Both bounds from the moments of r₁₂: masses 3 and 1 with the repulsion 1/(2r)

In the 3D continuum, two particles around a fixed centre have, in scaled units,
H = p₁²/6 + p₂²/2 − 1/r₁ − 1/r₂ + V, with V = 1/(2r₁₂).
Bound the lowest energy E.

Final and intermediate bounds are rounded outwards (lower ones down, upper ones up), with their terms rounded in the safe direction and Δ down. Gaps come from the printed bounds.

1. The bare state. Without V the ground state is φ = exp(−3r₁ − r₂), at −2, and the next level is 3/8 higher. That alone gives E ≥ −2. Convolving the two clouds gives u = r₁₂ the density −(81u/64 − 81u²/16)e^(−2u) + (81u/64 + 27u²/16)e^(−6u), so
⟨1/u⟩ = 57/64, ⟨u⟩ = 205/128, ⟨u²⟩ = 10/3, ⟨u³⟩ = 9851/1152, ⟨u⁴⟩ = 235/9, ⟨u⁵⟩ = 639755/6912.

2. Lower bounds. For any f(u), write ⟨f⟩φ as fφ plus a part orthogonal to φ. A state's overlap with the first is limited by its ⟨V⟩, and with the second by its excitation energy, through Cauchy–Schwarz. So E ≥ −2 + Δ whenever 0 < Δ < 3/8 and ⟨f⟩²/Δ ≥ ⟨f²/V⟩ + Var f/(3/8 − Δ).
f = 1 is Bazley's choice: ⟨1/V⟩ ≤ 3.2032 allows Δ = 0.3121, so E ≥ −1.6879.
f = 1 − 0.07u: f² = 1 − 0.14u + 0.0049u², ⟨f⟩ ≥ 0.88789, ⟨f²/V⟩ ≤ 2.3536 and Var f ≤ 0.003765. As 0.88789²/0.3246 ≥ 2.3536 + 0.003765/(3/8 − 0.3246), E ≥ −1.6754.
f = 1 − 0.09u + 0.005u²: f² = 1 − 0.18u + 0.0181u² − 0.0009u³ + 0.000025u⁴, ⟨f⟩ ≥ 0.87252, ⟨f²/V⟩ ≤ 2.2704 and Var f ≤ 0.003708. As 0.87252²/0.3247 ≥ 2.2704 + 0.003708/(3/8 − 0.3247), E ≥ −1.6753.

3. Upper bounds. The trial state g(u)φ lies ⟨(2/3)g′² + Vg²⟩/⟨g²⟩ above −2.
g = 1: E ≤ −2 + 0.44532 ≤ −1.5546.
g = 1 + 0.6u: g² = 1 + 1.2u + 0.36u² and g′² = 0.36, so E ≤ −2 + (0.24 + 1.3336)/4.1218 ≤ −1.6182.
g = 1 + 0.2u + 0.1u²: g² = 1 + 0.4u + 0.24u² + 0.04u³ + 0.01u⁴ and g′² = 0.04 + 0.08u + 0.04u², so E ≤ −2 + (0.2010 + 0.94693)/3.0437 ≤ −1.6228.

Result: −1.6753 ≤ E ≤ −1.6228. Relative to the trial energy's rise above step 1, 0.3772, the gaps are 17.3% (constant f), 13.9% (linear f) and 13.9% (quadratic f). A large basis gives −1.6404 (uncertified), 0.0349 above the lower bound and 0.0176 below the upper.